Is there a gap in a qubit chain with the moves 010 ↔ 100 and 011 ↔ 101?

Each site of an infinite chain has the states |0⟩, |1⟩, and H = Σhᵢ, where hᵢ acts on 3 consecutive sites as P₁ + P₂ + 2P₃, with orthogonal projectors on
P₁: 2|010⟩ + |100⟩
P₂: |011⟩ − |101⟩
P₃: |111⟩
Bound Δ, the infimum of the positive spectrum over all finite defects and domain walls between zero-energy states.

All bounds are rounded outwards (lower ones down, upper ones up). The percentage width comes from the printed bounds, as does the percentage after “at least”, which is rounded down.

The moves conserve the count N(1). Up to period 3, the repeating pattern on which no term acts is 0.

Upper bounds. H maps a finite defect in such patterns only to other shapes and positions of it, and any positive level among these is at least Δ (z is the Bloch phase per step, tried at ±1). A search of hundreds of defects for low levels gave this example:
- …000 1 000… only hops, in steps of 1. On it 5H = 5 + 2z + 2z⁻¹. At z = −1 this is 1/5.

On 4 sites, h₁+h₂ splits the strings on which it acts into connected classes:
0010 0100 1000: [[4,2,0], [2,5,2], [0,2,1]]/5, eigenvalues 0, 3/5, 7/5
0011 0101 1001 (and 1 more with this spectrum): [[5,−5,0], [−5,13,4], [0,4,2]]/10, characteristic polynomial x(5x² − 10x + 3), eigenvalues 0, (5 − √10)/5, (5 + √10)/5
0111 1011 1101: [[5,−1,0], [−1,2,−1], [0,−1,1]]/2, characteristic polynomial 4x³ − 16x² + 15x − 2, eigenvalues 0.159, 1.18, 2.66
1110: 2
1111: 4

On 5 sites, h₁+h₂+h₃ has these lowest classes:
00010 00100 01000 10000: [[4,2,0,0], [2,5,2,0], [0,2,5,2], [0,0,2,1]]/5, characteristic polynomial x(x − 1)(25x² − 50x + 17), eigenvalues 0, (5 − 2√2)/5, 1, (5 + 2√2)/5
00011 00101 01001 10001: [[5,−5,0,0], [−5,13,4,0], [0,4,10,4], [0,0,4,2]]/10, characteristic polynomial x(x − 1)(25x² − 50x + 11), eigenvalues 0, (5 − √14)/5, 1, (5 + √14)/5
00110 01010 01100 10010 10100 11000: [[5,−5,0,0,0,0], [−5,21,4,4,0,0], [0,4,7,0,−5,0], [0,4,0,10,4,0], [0,0,−5,4,15,4], [0,0,0,0,4,2]]/10, characteristic polynomial 625x⁶ − 3750x⁵ + 7900x⁴ − 7100x³ + 2784x² − 408x + 9, eigenvalues 0.0266, 0.287, 0.497, 0.800, …
00111 01011 01101 10011 10101 11001: [[25,−5,0,0,0,0], [−5,18,−5,4,0,0], [0,−5,10,0,−5,0], [0,4,0,7,−5,0], [0,0,−5,−5,18,4], [0,0,0,0,4,2]]/10, characteristic polynomial 400x⁶ − 3200x⁵ + 9420x⁴ − 12440x³ + 7197x² − 1600x + 67, eigenvalues 0.0537, 0.441, 0.610, 1.84, …
01110 10110 11010 11100: [[25,−5,0,0], [−5,10,−5,0], [0,−5,13,4], [0,0,4,22]]/10, characteristic polynomial 20x⁴ − 140x³ + 339x² − 323x + 94, eigenvalues 0.513, 1.45, 2.36, 2.67

A short certificate, checked exactly, is M = 0.11{h₁,h₂} + 0.28{h₂,h₃} + 0.39{h₃,h₄} + 0.22{h₄,h₅} + 0.13{h₁,h₃} + 0.5{h₂,h₄} + 0.37{h₃,h₅} + 0.4{h₁,h₄} + 0.6{h₂,h₅} + {h₁,h₅} + ΣᵢΣ_P aᵢ(P) g(P) Pᵢ ≥ 0, where h = Σg(P) P:
projector | g | a₁, a₂, a₃, a₄, a₅ | g − Σa
P₁ | 1 | 0.06, 0.17, 0.32, 0.25, 0.08 | 0.12
P₂ | 1 | 0.06, 0.22, 0.22, 0.23, 0.15 | 0.12
P₃ | 2 | 0.05, 0.2, 0.05, 0, 1.58 | 0.12
The anticommutators have total weight 1 at each distance up to 4, as in H², and farther terms commute and have products ≥ 0. So the translates of M add up to at most H² − 0.12H, and Δ ≥ 0.12.

Lower bounds. Let εₘ be the least nonzero level of m consecutive terms with open ends. Terms more than 2 apart commute, so their products are ≥ 0, and ‖h‖ ≤ 2. Squaring the block and adding its translates, as Knabe did, then gives Δ ≥ (mεₘ − 2² × 2)/(m − 2), which no length below makes positive. More flexibly, a semidefinite program makes Σᵢⱼhᵢhⱼ/(m − |i − j|) − γΣhᵢ/m + Y⊗1 − 1⊗Y ≥ 0 on the block, where Y acts on the excited states of m − 1 terms, within each class of strings that they connect. Over all translates Y cancels and only distant products are missing, so H² ≥ γH and Δ ≥ γ.
m | largest matrix | εₘ ≥ | in the class of | unknowns in Y | γ | seconds
3 | 6 | 0.0265 | 00110 | 17 | fails (≈ −0.85) | 0.03
4 | 10 | 0.0275 | 000110 | 76 | 0.179 | 0.09
5 | 20 | 0.0275 | 0000110 | 272 | 0.199999 | 0.1
6 | 35 | 0.0275 | 00000111 | – | not run | 0.02
7 | 70 | 0.0275 | 000000111 | – | not run | 0.04
8 | 126 | 0.0275 | 0000000111 | – | not run | 0.2
9 | 252 | 0.0275 | 00000000111 | – | not run | 0.3

What mattered at m = 5. Each version of that inequality is limited by a worst block state (uncertified), whose products at distance 0, 1, … add up to about the best γ, in units of its energy. With Y = 0 it has 44, 5, 50, 1, ≈0% of its energy on successive terms, whereas Y forces equal shares.
version | % of its energy in the leading parts of h | products by distance | γ
Y = 0 | P₁: 93, P₂: 7 | 1.000, −0.229, −1.330, 0.061, 0.002 | none
no products beyond distance 2 | P₁: 68, P₂: 32 | 1.000, −0.606, −0.404 | none
full | P₁: 100 | 1.000, −0.800, ≈0, ≈0, ≈0 | 0.199999

So 0.199999 ≤ Δ ≤ 1/5, a width of under 0.001% of the upper bound. The level ε₉ ≤ 0.0276, with 42, 10, 46, 2, <1, ≈0, ≈0, ≈0, ≈0% of its energy on successive terms, lies at least 86% below Δ: the ends put it inside the bulk gap.